A Landau-level droplet of ten bosons at L = 13 with Coulomb repulsion: bounds from smaller clusters

Ten bosons in the plane are restricted to one Landau level, with orbitals of angular momentum 0, 1, 2, … and total angular momentum L = 13, which leaves 97 states. A pair of relative angular momentum m (even) has the energy V_m = (2m − 1)!!/(2m)!!, which is 1/r in the lowest level, scaled. Bound the least interaction energy E.

Bounds are rounded outwards (lower ones down, upper ones up), the certificate's constant down, and the first term of each S(x) up. Gaps come from the printed numbers.

The energy is Σ V_m n_m, where n_m ≥ 0 is the mean number of pairs with that m, so conditions on the n_m bound it from below. The m of the 45 pairs sum to 10/2 times the part of L that isn't in the centre of mass, so Σ m n_m ≤ 10·13/2 = 65, a mean m ≤ 13/9. The optimum, on the convex hull of V_m, is n₀ = 12.5 and n₂ = 32.5, with V₀ = 1 and V₂ = 3/8, so E ≥ 12.5·1 + 32.5·(3/8) → 24.68.

The guiding-centre structure factor at wave number √x is a mean square. Averaged over directions, that says S(x) = 5 exp(x/2) + Σ n_m L_m(x) ≥ 0, with Laguerre's L_m. With the first term rounded up, that optimum has S(1.5) ≈ 10.59 + 12.5·1.000 + 32.5·(−0.875) ≈ −5.3. Imposing it at 19 points up to x = 5 gives 25.82, at n₀ ≈ 14.67, n₂ ≈ 28.15 and n₄ ≈ 2.17 (rounded afterwards). The rounded certificate is V_m ≥ 0.787 − 0.113 m + 0.213 L_m(1.5) for m = 0, 2, …, 12, so E ≥ 45·0.787 − 0.113·65 − 0.213·10.59 ≥ 25.81. The unrounded certificate, which isn't printed, proves the stronger 25.82.

Clusters give another bound. Let e_k(M) be the least energy of k particles with angular momentum M. Any k of the ten have the same energy per pair as the whole, and a mean internal M ≤ 13(k − 1)/9, so the lower convex hull of e_k over all M ≤ 13 bounds that energy. Only M near the mean are listed, but the hull also takes in the others, bounded by diagonalization or by the hull for k − 1.
k = 3, mean M ≤ 26/9: for M = 0 to 7, e₃ ≥ 3, 3, 2.0625, 1.5937, 1.5937, 1.5395, 0.9897, 0.9897. The one internal state at M = 0 has 3 V₀. The one internal state at M = 3 has (3 V₀ + 9 V₂)/4. The hull rests on M = 0 and 3, so E ≥ (45/3)·[(1/27)·3 + (26/27)·1.5937] ≥ 24.68.
k = 4, mean M ≤ 13/3: for M = 0 to 9, e₄ ≥ 6, 5.9999, 4.7499, 4.1249, 3.4999, 3.4999, 2.9901, 2.8753, 2.4446, 2.4446. The hull rests on M = 4 and 8, so E ≥ (45/6)·[(11/12)·3.4999 + (1/12)·2.4446] ≥ 25.58.
k = 5, mean M ≤ 52/9: for M = 1 to 10, e₅ ≥ 9.9999, 8.4374, 7.6562, 6.8749, 6.0937, 6.0172, 5.738, 5.028, 4.8664, 4.5121. The hull rests on M = 5 and 8, so E ≥ (45/10)·[(20/27)·6.0937 + (7/27)·5.028] ≥ 26.17.
k = 6, mean M ≤ 65/9: for M = 3 to 12, e₆ ≥ 12.1874, 11.2499, 10.3124, 9.3749, 9.3749, 8.6885, 8.2104, 7.7166, 7.596, 7.0676. The hull rests on M = 6 and 10, so E ≥ (45/15)·[(25/36)·9.3749 + (11/36)·7.7166] ≥ 26.60.
k = 7, mean M ≤ 26/3: for M = 4 to 13, e₇ ≥ 16.6249, 15.5312, 14.4374, 13.3437, 13.3437, 12.7041, 11.9225, 11.4976, 10.9796, 10.8929. The hull rests on M = 7 and 10, so E ≥ (45/21)·[(4/9)·13.3437 + (5/9)·11.9225] ≥ 26.90.
k = 8, mean M ≤ 91/9: for M = 6 to 13, e₈ ≥ 20.4999, 19.2499, 17.9999, 17.9999, 17.2333, 16.4379, 15.8266, 15.4703. The hull rests on M = 8 and 12, so E ≥ (45/28)·[(17/36)·17.9999 + (19/36)·15.8266] ≥ 27.08.

From above, the best single configuration, in the orbitals 1⁹ 4¹ (exponents are occupations), has n₀, n₂, …, n₁₂ ≈ 20.81, 19.13, 5.06, 0, 0, 0, 0 and, from all its unrounded n_m, E ≤ 29.37. Diagonalization gives 17.71, 22.85, 3.69, 0.74, 0.01, 6×10⁻⁵, 3×10⁻⁸ and E ≤ 27.46.
bound | largest matrix | E ≥ | gap/27.46 | time
pairs | 1 | 24.68 | 10% | –
pairs and S(x) | 1 | 25.82 | 6.0% | 1 ms
k = 3 | 8 | 24.68 | 10% | 6 ms
k = 4 | 23 | 25.58 | 6.8% | 8 ms
k = 5 | 30 | 26.17 | 4.7% | 8 ms
k = 6 | 71 | 26.60 | 3.1% | 10 ms
k = 7 | 82 | 26.90 | 2.0% | 10 ms
k = 8 | 89 | 27.08 | 1.4% | 9 ms

For L = 10 to 15, the best of these methods, rerun at each L, put E in [29.37, 29.38], [28.46, 29.38], [27.76, 28.55], [27.08, 27.46], [26.40, 26.72], [25.72, 26.17]. So it falls strictly on reaching L = 13, 14 and 15, where the lowest state can't be a centre-of-mass excitation.